Exactly solvable pieces for the spin-1/2 Heisenberg model on a bond-depleted pyrochlore lattice, J = (1, 3/4, 1/2, 1)

Spins 1/2 sit on an infinite pyrochlore lattice with 1/3 of its bonds removed. Its 3D cell has eight sites (A1 to A4, B1, B2, C1, C2), and A2(−1,0,0) is A2 shifted by (−1,0,0) cells. Each cell's 16 bonds form four symmetry classes:
class 1, J₁ = 1: A1–A2, A1–A2(−1,0,0), A3–A4, A3–A4(−1,0,0) (making chains)
class 2, J₂ = 3/4: A1–C2, A2–C1, A3–C1, A4–C2(0,1,−1) (making three-site paths)
class 3, J₃ = 1/2: A1–B1, A2–B1(1,−1,0), A3–B2(−1,1,0), A4–B2 (making three-site paths)
class 4, J₄ = 1: A1–B1(0,−1,0), A2–B1, A3–B2, A4–B2(0,1,0) (making three-site paths)
H = Σ J Sᵢ·Sⱼ counts each bond once, with ħ = 1. Bound the ground-state energy per site, e.

Decimal bounds are rounded outwards (lower ones down, upper ones up). Gaps and percentages come from the printed numbers.

Let cₖ be the mean of ⟨S·S⟩ over class k. The classes have 1/2, 1/2, 1/2 and 1/2 bonds per site, so e = (1/2)c₁ + (3/8)c₂ + (1/4)c₃ + (1/2)c₄. An operator inequality on a small piece, averaged over its symmetry copies, constrains c₁, c₂, c₃ and c₄ in any state. Minimizing e under such constraints gives a lower bound. A piece's sites are numbered as listed, and a sum of spins shares its letter with its quantum number.

Single bonds allow −3/4 ≤ c₁, c₂, c₃, c₄ ≤ 1/4, so e ≥ −39/32, with the optimum c = (−3/4, −3/4, −3/4, −3/4).

Stars.
(a) On the two-arm star {C1, A2, A3}, K = S₂+S₃ and T = S₁+K give S₁·K = (1/2)T(T+1) − (1/2)K(K+1) − 3/8, with minimum −1 at (K, T) = (1, 1/2) (next 0 at (0, 1/2), then 1/2 at (1, 3/2)). Its two bonds of class 2 give 2c₂ ≥ −1, which the last optimum's −3/2 violates.
(b) On the four-arm star {B1, A1, A2, A1(0,1,0), A2(−1,1,0)}, K = S₂+S₃+S₄+S₅ and T = S₁+K give S₁·K = (1/2)T(T+1) − (1/2)K(K+1) − 3/8, with minimum −3/2 at (K, T) = (2, 3/2) (next −1 at (1, 1/2), then 0 at (0, 1/2)). Its bonds 1–2, 1–5 (class 3) and 1–3, 1–4 (class 4) give 2c₃ + 2c₄ ≥ −3/2, which the last optimum's −3 violates.
(c) The four-arm star {A1, A2, C2, A2(−1,0,0), B1(0,−1,0)} has the levels of (b). Its bonds 1–2, 1–4 (class 1), 1–3 (class 2) and 1–5 (class 4) give 2c₁ + c₂ + c₄ ≥ −3/2, which the last optimum's −3 violates.
By (a), (b) and (c), e = (1/16)(2c₂) + (1/8)(2c₃ + 2c₄) + (1/4)(2c₁ + c₂ + c₄) ≥ −1/16 − 3/16 − 3/8 = −5/8, now at c = (−1/4, −1/2, −1/4, −1/2).

Simplices.
(d) On the triangle {A1, A2, B1}, T = S₁+S₂+S₃ gives S₁·S₂ + S₁·S₃ + S₂·S₃ = (1/2)T(T+1) − 9/8, with minimum −3/4 at T = 1/2 (next 3/4 at 3/2). Its bonds 1–2 (class 1), 1–3 (class 3) and 2–3 (class 4) give c₁ + c₃ + c₄ ≥ −3/4, which the last optimum's −1 violates.
The new optimum also rests on a piece of an earlier kind.
(e) The two-arm star {A1, C2, B1(0,−1,0)} has the levels of (a). Its bonds 1–2 (class 2) and 1–3 (class 4) give c₂ + c₄ ≥ −1, which the last optimum's −1 just meets.
By (e), (a), (c) and (d), e = (1/8)(c₂ + c₄) + (1/16)(2c₂) + (1/8)(2c₁ + c₂ + c₄) + (1/4)(c₁ + c₃ + c₄) ≥ −1/8 − 1/16 − 3/16 − 3/16 = −9/16, now at c = (−1/4, −1/2, 0, −1/2).

Pieces with weighted inner bonds.
(f) On the tailed triangle {A1, C2, A2(−1,0,0), B1(0,−1,0)}, K = S₃+S₄, L = S₂+K and T = S₁+L give 2S₁·L + S₃·S₄ = T(T+1) − L(L+1) + (1/2)K(K+1) − 3/2, with minimum −9/4 at (K, L, T) = (0, 1/2, 0) and (1, 3/2, 1) (next −5/4 at (1, 1/2, 0)). Its bonds 1–3 (class 1), 1–2 (class 2), 3–4 (class 3) and 1–4 (class 4), counted with their weights, give 2c₁ + 2c₂ + c₃ + 2c₄ ≥ −9/4, which the last optimum's −5/2 violates.
(g) On the 5-site piece {A1, A2, C2, A2(−1,0,0), B1(0,−1,0)}, K = S₄+S₅, L = S₂+S₃+K and T = S₁+L give 2S₁·L + S₄·S₅ = T(T+1) − L(L+1) + (1/2)K(K+1) − 3/2, with minimum −11/4 at (K, L, T) = (0, 1, 1/2) and (1, 2, 3/2) (next −7/4 at (1, 1, 1/2)). Its bonds 1–2, 1–4 (class 1), 1–3 (class 2), 4–5 (class 3) and 1–5 (class 4), counted with their weights, give 4c₁ + 2c₂ + c₃ + 2c₄ ≥ −11/4, which the last optimum's −3 violates.
(h) On the 6-site piece {A1, C2, A2, B1, A2(−1,0,0), B1(0,−1,0)}, K = S₃+S₄, L = S₅+S₆, M = S₂+K+L and T = S₁+M give 2S₁·M + S₅·S₆ + S₃·S₄ = T(T+1) − M(M+1) + (1/2)L(L+1) + (1/2)K(K+1) − 9/4, with minimum −3 at (K, L, M, T) = (0, 0, 1/2, 0), (0, 1, 3/2, 1) and (1, 1, 5/2, 2) (next −2 at (0, 1, 1/2, 0) and (1, 1, 3/2, 1)), up to swapping like groups of sites. Its bonds 1–3, 1–5 (class 1), 1–2 (class 2), 1–4, 5–6 (class 3) and 1–6, 3–4 (class 4), counted with their weights, give 4c₁ + 2c₂ + 3c₃ + 3c₄ ≥ −3, which the last optimum's −7/2 violates.
The new optimum also rests on a piece of an earlier kind.
(i) The two-arm star {B1, A2, A1(0,1,0)} has the levels of (a). Its two bonds of class 4 give 2c₄ ≥ −1, which the last optimum's −1 just meets.
By (i), (f), (g) and (h), e = (3/64)(2c₄) + (1/8)(2c₁ + 2c₂ + c₃ + 2c₄) + (1/32)(4c₁ + 2c₂ + c₃ + 2c₄) + (1/32)(4c₁ + 2c₂ + 3c₃ + 3c₄) ≥ −3/64 − 9/32 − 11/128 − 3/32 = −65/128, now at c = (−1/4, −7/16, 1/8, −1/2).

Trial states give upper bounds.
Put A2, A3 and C2 down and A1, A4, B1, B2 and C1 up, reversing with each step along the second or third axis. Then 4 of 4, 4 of 4, 0 of 4 and 4 of 4 bonds are antiparallel, so c = (−1/4, −1/4, 1/4, −1/4) and e ≤ −9/32 = −0.28125.
On each antiparallel bond, with i up and j down, now apply exp(−2iθ SˣᵢSʸⱼ), and write s = sin θ, u = cos θ. These gates commute, and a partner of spin S shortens a site's mean spin by u^(2S). Summing 2S over a site's partners gives m = 4 (A1, A2, A3, A4) and 2 (B1, B2, C1, C2). With g = uᵐ⁻¹, a gated bond's ⟨S·S⟩ is multiplied by gᵢgⱼ + s(gᵢ + gⱼ), and any other's by u^(2S) for each partner that its ends don't share:
  c₁ = −(1/4)u⁶ − (1/2)su³
  c₂ = −(1/4)u⁴ − (1/4)su − (1/4)su³
  c₃ = (1/4)u⁴
  c₄ = −(1/4)u⁴ − (1/4)su − (1/4)su³
At s = 0.35, c ≈ (−0.3128, −0.3464, 0.1925, −0.3464) and e ≤ −0.4113.
Or isolate the bonds {A1, C2} and {A3, C1} and the bonds {A2, B1} and {A4, B2(0,1,0)}, repeated in every cell. Rotation-averaged ground states make all other bonds vanish. So e ≤ (−2 × 9/16 − 2 × 3/4)/8 = −21/64 < −0.3281.

Each row keeps the pieces above it, except in the last column. Gaps run from the exact fractions above to the −0.4113 of the gated state, relative to its magnitude.
pieces added | inequalities kept for these pieces (the strongest for each left side) | e ≥ | gap | e ≥ from these and single bonds
single bonds | 8 | −1.2188 | 196% | −1.2188
stars | 24 | −0.6250 | 52% | −0.6250
simplices | 1 | −0.5625 | 37% | −0.7188
pieces with weighted inner bonds | 41 | −0.5079 | 23% | −0.5157
The last column also rests on:
  c₁ + 2c₃ + 4c₄ ≥ −9/4, from weights 2 (1–2, 1–3, 1–4) and 1 (3–4) on the tailed triangle {B1, A1(0,1,0), A1, A2}
  for simplices, e = (3/8)c₂ + (1/4)(−c₃) + (1/2)(c₁ + c₃ + c₄) ≥ −9/32 − 1/16 − 3/8 = −23/32
  for pieces with weighted inner bonds, e = (9/64)(2c₁ + 2c₂ + c₃ + 2c₄) + (1/32)(c₁ + 2c₃ + 4c₄) + (3/64)(4c₁ + 2c₂ + c₃ + 2c₄) ≥ −81/256 − 9/128 − 33/256 = −33/64
Of the inequalities kept in all rows together, 56 aren't printed above, as no bound in the table needs them.

So −0.5079 ≤ e ≤ −0.4113. The gated state leaves slack 0.3072 in (i), 0.4313 in (f), 0.3057 in (g) and 0.5943 in (h). Multiplied by 3/64, 1/8, 1/32 and 1/32, that is 15%, 56%, 10% and 19% of the gap of 0.0966. With e ≤ −0.4113, single bonds and the lettered inequalities force −0.570 ≤ c₁ ≤ 0.178; −0.500 ≤ c₂ ≤ 0.070; c₃ ≥ −0.480; −0.500 ≤ c₄ ≤ 0.057.

Varying J₂ alone also uses:
  4c₁ + c₃ + 2c₄ ≥ −9/4, from weights 2 (1–2, 1–3, 1–4) and 1 (3–4) on the tailed triangle {A1, A2, A2(−1,0,0), B1(0,−1,0)}
  4c₁ + 3c₃ + 3c₄ ≥ −5/2, from weights 2 (1–2, 1–3, 1–4, 1–5) and 1 (2–3, 4–5) on the bow tie {A1, A2, B1, A2(−1,0,0), B1(0,−1,0)}
The bound is then a broken line:
J₂ | optimal c | e ≥
0 to 1/2 | (−11/32, −1/4, 1/8, −1/2) | −25/64 − (1/8)J₂
1/2 to 1 | (−1/4, −7/16, 1/8, −1/2) | −11/32 − (7/32)J₂
1 to 2 | (−1/4, −1/2, 1/12, −5/12) | −5/16 − (1/4)J₂